Is there a gap in a chain of 3 species with biased exchange?

Each site of an infinite chain has the states |0⟩, |1⟩, |2⟩, and H = Σhᵢ, where hᵢ acts on 2 consecutive sites as P₁ + P₂ + (1/2)P₃, with orthogonal projectors on
P₁: 2|01⟩ − |10⟩
P₂: 2|02⟩ − 3|20⟩
P₃: the span of |11⟩, |22⟩
Bound Δ, the infimum of the positive spectrum over all finite defects and domain walls between zero-energy states.

All bounds are rounded outwards (lower ones down, upper ones up). The percentage width comes from the printed bounds, as does the factor after “at least”, which is rounded down.

The moves conserve the counts N(1) and N(2). Up to period 3, the repeating patterns on which no term acts are 0 and 12.

Upper bounds. H maps a finite defect in such patterns only to other shapes and positions of it, and any positive level among these is at least Δ (z is the Bloch phase per step, tried at ±1). A search of hundreds of defects for low levels gave these examples:
- …000 1 000… only hops, in steps of 1. On it 5H = 5 − 2z − 2z⁻¹. At z = 1 this is 1/5.
- …000 2 000… only hops, in steps of 1. On it 13H = 13 − 6z − 6z⁻¹. At z = 1 this is 1/13.
- …1212 0 1212… and …2121 0 2121… form a closed class, which travels in steps of 2. On it 65H = [[97,−30−26z⁻¹], [−30−26z,33]]. At z = 1 the lowest level is (65 − 8√65)/65 ≤ 0.00772213.

On 3 sites, h₁+h₂ splits the strings on which it acts into connected classes:
001 010 100: [[4,−2,0], [−2,5,−2], [0,−2,1]]/5, eigenvalues 0, 3/5, 7/5
002 020 200: [[4,−6,0], [−6,13,−6], [0,−6,9]]/13, eigenvalues 0, 7/13, 19/13
011 101 110: [[13,−4,0], [−4,10,−4], [0,−4,7]]/10, characteristic polynomial (x − 1)(100x² − 200x + 59), eigenvalues (10 − √41)/10, 1, (10 + √41)/10
012 102 120: [[52,−26,0], [−26,33,−30], [0,−30,45]]/65, characteristic polynomial x(65x² − 130x + 61), eigenvalues 0, (65 − 2√65)/65, (65 + 2√65)/65
021 201 210: [[20,−30,0], [−30,97,−26], [0,−26,13]]/65, characteristic polynomial x(65x² − 130x + 29), eigenvalues 0, (65 − 6√65)/65, (65 + 6√65)/65
022 202 220: [[21,−12,0], [−12,26,−12], [0,−12,31]]/26, characteristic polynomial (x − 1)(676x² − 1352x + 363), eigenvalues (26 − √313)/26, 1, (26 + √313)/26
111 (and 1 more with this spectrum): 1
112 (and 3 more with this spectrum): 1/2

Lower bounds. Let εₘ be the least nonzero level of m consecutive terms with open ends. Terms more than 1 apart commute, so their products are ≥ 0, and ‖h‖ ≤ 1. Squaring the block and adding its translates, as Knabe did, then gives Δ ≥ (mεₘ − 1)/(m − 1), which no length below makes positive. More flexibly, a semidefinite program makes Σᵢⱼhᵢhⱼ/(m − |i − j|) − γΣhᵢ/m + Y⊗1 − 1⊗Y ≥ 0 on the block, where Y acts on the excited states of m − 1 terms, within each class of strings that they connect. Over all translates Y cancels and only distant products are missing, so H² ≥ γH and Δ ≥ γ.
m | largest matrix | εₘ ≥ | in the class of | unknowns in Y | γ | seconds
2 | 3 | 0.2557 | 021 | 4 | none | 0.01
3 | 6 | 0.1415 | 0021 | 30 | 0.00662 | 0.07
4 | 10 | 0.0895 | 00021 | 170 | 0.00772211 | 0.2
5 | 20 | 0.0624 | 000021 | – | not run | 0.07
6 | 35 | 0.0469 | 0000021 | – | not run | 0.2
7 | 70 | 0.0372 | 00000021 | – | not run | 0.4

What mattered at m = 4. Each version of that inequality is limited by a worst block state (uncertified), whose products at distance 0, 1, … add up to about the best γ, in units of its energy. With Y = 0 it has 15, 38, 35, 12% of its energy on successive terms, whereas Y forces equal shares.
version | % of its energy in the leading parts of h | products by distance | γ
Y = 0 | P₂: 50, P₁: 50 | 1.000, −1.215, 0.002, 0.0001 | none
no products beyond distance 1 | P₂: 60, P₁: 40 | 1.0000, −0.9997 | 0.000264
full | P₁: 50, P₂: 50 | 1.0000, −0.9923, ≈0, ≈0 | 0.00772211

So 0.00772211 ≤ Δ ≤ 0.00772213, a width of under 0.001% of the upper bound. The level ε₇ exceeds Δ by a factor of at least 4.8.